The order of the levels of a one-electron model of Bh⁵⁺

In the continuum in three dimensions, H = −½∇² + V(r) in atomic units, with V(r) = −(6 + 101/(1 + 5(e^(1.4r) − 1)))/r. The parameters are round model values. A level's label starts with its number of radial nodes plus ℓ + 1. In what order do the bound levels come, as 102 spin-½ particles fill them, and how short a proof does each step have?

Bounds are rounded outwards (lower ones down, upper ones up), and each staircase's heights away from the curve that it bounds, sometimes with an extra margin. Gaps between levels come from the printed numbers.

At a fixed energy ε, w = √r times the radial function obeys w″ = Qw in the variable ln r, with Q = (ℓ + ½)² + 2r²(V − ε). By Sturm's theorem its zeros count the sector's levels below ε, and raising Q can only remove zeros. So a staircase above Q can prove that one level is below ε, and a staircase below Q that the next is above. The table lists consecutive levels from a validated integration, leaving out the deepest, with the running number of states. It then gives the gap to the next level, between the middles of their intervals and relative to the lower one's binding energy, a separating ε, and the fewest steps found for the two staircases, with at most 60 each and round radii.

level | E between | states | gap | ε | steps
5s | −20.63 and −20.62 | 62 | 13% | – | none found
5p | −18.00 and −17.99 | 68 | 27% | −15 | 43 + 43
5d | −13.16 and −13.15 | 78 | 47% | −9 | 17 + 16
5f | −7.034 and −7.033 | 92 | 13% | – | none found
6s | −6.149 and −6.148 | 94 | 16% | – | none found
6p | −5.157 and −5.156 | 100 | 33% | −4 | 33 + 42
6d | −3.471 and −3.470 | 110 | 35% | −2.9 | 36 + 35
7s | −2.245 and −2.244 | 112 | 15% | – | none found
7p | −1.914 and −1.913 | 118 | 10% | – | none found
6f | −1.716 and −1.715 | 132 | – | – | –
In this model the 102 particles leave eight places free in 6d.

One of these pairs of staircases is written out below. On a step of height ±k², let a be k times its length in ln r. Then y = w′/w becomes k(y + k tanh a)/(k + y tanh a) for +k², and k(y − k tan a)/(k + y tan a) for −k². A finite first step starts w at y = k, and the last step adds a zero if it's entered with y < −k. A wall is an infinitely high step, which starts w at zero or ends the count. Each row gives the radius where a step ends, its height (proved in interval arithmetic), a, the new y and the zeros so far. The proof itself uses unrounded a and y.

For 5d < −9, Q = 6.25 − 12r + 18r² − 202r/(5e^(1.4r) − 4), and a staircase above Q must give at least three zeros:
r | height | a | y | zeros
0.0255 | 6.3 | – | 2.510 | 0
0.038 | 1.6 | 0.5046 | 1.611 | 0
0.05 | −0.2 | 0.1227 | 1.077 | 0
0.059 | −1.7 | 0.2158 | 0.6699 | 0
0.07 | −2.7 | 0.2809 | 0.1752 | 0
0.081 | −3.8 | 0.2845 | −0.3848 | 0
0.096 | −4.8 | 0.3722 | −1.332 | 0
0.17 | −6 | 1.400 | 7.225 | 1
0.215 | −9.9 | 0.7389 | 1.409 | 1
0.55 | −11.2 | 3.143 | 1.402 | 2
0.64 | −9.7 | 0.4720 | −0.1526 | 2
0.73 | −7.8 | 0.3675 | −1.254 | 2
0.83 | −5.3 | 0.2956 | −2.344 | 2
0.96 | −1.4 | 0.1722 | −3.889 | 2
1.15 | 5.3 | 0.4157 | −8.892 | 2
1.7 | 31.1 | 2.180 | 6.236 | 3
∞ | wall | – | – | 3

For 5f > −9, Q = 12.25 − 12r + 18r² − 202r/(5e^(1.4r) − 4), and a staircase below Q must give at most one zero:
r | height | a | y | zeros
0.064 | 2.75 | – | 1.658 | 0
0.086 | 0.75 | 0.2559 | 1.267 | 0
0.105 | −0.65 | 0.1609 | 0.9055 | 0
0.12 | −1.6 | 0.1689 | 0.6147 | 0
0.14 | −2.66 | 0.2514 | 0.1785 | 0
0.16 | −3.54 | 0.2512 | −0.2971 | 0
0.185 | −4.44 | 0.3059 | −1.008 | 0
0.225 | −5.48 | 0.4582 | −2.745 | 0
0.5 | −6.75 | 2.075 | 0.6749 | 1
0.58 | −5.9 | 0.3605 | −0.2180 | 1
0.66 | −4.79 | 0.2828 | −0.8794 | 1
0.75 | −3.34 | 0.2336 | −1.484 | 1
0.85 | −1.36 | 0.1460 | −2.037 | 1
0.98 | 1.24 | 0.1585 | −2.613 | 1
1.2 | 5.18 | 0.4609 | −3.230 | 1
∞ | 13.15 | – | k ≈ 3.626 | 1